Sharing the kinetic energy among the terms of the potential −2/√r + 0.25 ln r + √r in two dimensions

In the continuum in two dimensions, H = −∇² + V(r) (ħ = 1, mass ½), with V(r) = −2/√r + 0.25 ln r + √r. Bound the lowest level E for |m| = 1, |m| = 2 and |m| = 4 by splitting H into three one-term problems. Errors, in brackets, are relative to the kinetic energy.

Bounds are rounded outwards (lower ones down, upper ones up), and the scaled levels ε are rounded down. Errors come from the printed numbers.

Give each term a share x of T = −∇². The lowest level of a sum is at least the sum of the lowest levels, which by scaling are 2^(4/3) ε/x^(1/3) for −2/√r, 0.25[ε − ½ ln(0.25/x)] for 0.25 ln r and x^(1/5) ε for √r. Each ε is the level for coefficients of unit size. It depends on λ, where the centrifugal term is (λ² − ¼)/r². Validated node counts bound ε from below. The best shares make ⟨T⟩ equal in the pieces' own ground states. Next, λ²/r² can have its own shares y, so that a piece's kinetic part is proportional to x(−d²/dr² − 1/(4r²)) + yλ²/r², and its own λ is λ√(y/x). The best y make the pieces agree on ⟨1/r²⟩ too. Moments are uncertified, as is a piece's slack, which is its energy in the true state minus its lowest level. Errors are measured from the middle of the true level's interval.

For |m| = 1, λ = 1, and the true level has 0.896584 < E < 0.896585, ⟨T⟩ ≈ 0.852 and ⟨1/r²⟩ ≈ 0.497. With ε = −0.34284, 1.38618 and 2.08626, equal shares give −1.2460 + 0.3825 + 1.6747, or E ≥ 0.811 (10%), and ⟨T⟩ ≈ 1.25, 0.375 and 1.00. Shares 0.443, 0.147 and 0.41 give −1.13326 + 0.28017 + 1.74552, or E ≥ 0.8924 (0.49%), with ⟨T⟩ ≈ 0.853, 0.850 and 0.851, and ⟨1/r²⟩ ≈ 0.525, 0.493 and 0.471. With both kinds of share:
term | x | y | own λ | ε | level | ⟨1/r²⟩ | share of slack
−2/√r | 0.38 | 0.489 | 1.1344 | −0.325129 | −1.13110 | 0.498 | 55%
0.25 ln r | 0.15 | 0.145 | 0.98319 | 1.37638 | 0.28024 | 0.497 | under 1%
√r | 0.47 | 0.366 | 0.88245 | 2.03093 | 1.74628 | 0.498 | 45%
This sums to E ≥ 0.8954 (0.14%), so y removes 72% of the error. The radial function r exp(−½(r/b)²) has ⟨H⟩ ≈ 2/b² − 1.83813/√b + 0.052848 + 0.25 ln b + 1.133√b. At b = 1.54 that is 0.8433 − 1.4812 + 0.1608 + 1.4060, so E ≤ 0.929 (3.8%). The radial function r exp(−½(r/b)^1.4) has ⟨H⟩ ≈ 0.855772/b² − 1.510442/√b + 0.154416 + 0.25 ln b + 1.396939√b. At b = 1 that is 0.855772 − 1.510442 + 0.154416 + 1.396939, so E ≤ 0.89669 (0.012%).

For |m| = 2, λ = 2, and the true level has 1.676527 < E < 1.676528, ⟨T⟩ ≈ 0.857 and ⟨1/r²⟩ ≈ 0.157. With ε = −0.248875, 1.84437 and 2.48857, equal shares give −0.9045 + 0.4971 + 1.9977, or E ≥ 1.590 (10%), and ⟨T⟩ ≈ 0.904, 0.375 and 1.20. Shares 0.347, 0.146 and 0.507 give −0.89244 + 0.39386 + 2.17246, or E ≥ 1.6738 (0.32%), with ⟨T⟩ ≈ 0.857, 0.856 and 0.857, and ⟨1/r²⟩ ≈ 0.164, 0.158 and 0.153. With both kinds of share:
term | x | y | own λ | ε | level | ⟨1/r²⟩
−2/√r | 0.27 | 0.374 | 2.3539 | −0.228709 | −0.891666 | 0.157
0.25 ln r | 0.14 | 0.147 | 2.0494 | 1.86238 | 0.393118 | 0.157
√r | 0.59 | 0.479 | 1.8021 | 2.41672 | 2.174687 | 0.157
This sums to E ≥ 1.67613 (0.046%), so y removes 85% of the error. The radial function r² exp(−½(r/b)^1.4) has ⟨H⟩ ≈ 1.094055/b² − 1.263616/√b + 0.238234 + 0.25 ln b + 1.636762√b. At b = 1.13 that is 0.856806 − 1.188710 + 0.268788 + 1.739902, so E ≤ 1.67679 (0.031%).

For |m| = 4, λ = 4, and the true level has 2.6430087 < E < 2.6430088, ⟨T⟩ ≈ 0.912 and ⟨1/r²⟩ ≈ 0.0481. With ε = −0.170467, 2.39627 and 3.08742, equal shares give −0.6195 + 0.6350 + 2.4784, or E ≥ 2.493 (16%), and ⟨T⟩ ≈ 0.620, 0.375 and 1.49. Shares 0.249, 0.137 and 0.614 give −0.68278 + 0.52388 + 2.80046, or E ≥ 2.6415 (0.17%), with ⟨T⟩ ≈ 0.914, 0.912 and 0.912, and ⟨1/r²⟩ ≈ 0.0495, 0.0484 and 0.0475. With both kinds of share:
term | x | y | own λ | ε | level | ⟨1/r²⟩
−2/√r | 0.18 | 0.262 | 4.8259 | −0.152752 | −0.681715 | 0.0481
0.25 ln r | 0.13 | 0.139 | 4.1361 | 2.42475 | 0.524447 | 0.0479
√r | 0.69 | 0.599 | 3.7269 | 3.01588 | 2.800167 | 0.0481
This sums to E ≥ 2.64289 (0.013%), so y removes 92% of the error. The radial function r⁴ exp(−½(r/b)^1.5) has ⟨H⟩ ≈ 1.95985/b² − 1.10026675/√b + 0.3033749 + 0.25 ln b + 1.8507336√b. At b = 1.47 that is 0.9069601 − 0.9074847 + 0.3996905 + 2.2438952, so E ≤ 2.643062 (0.0058%).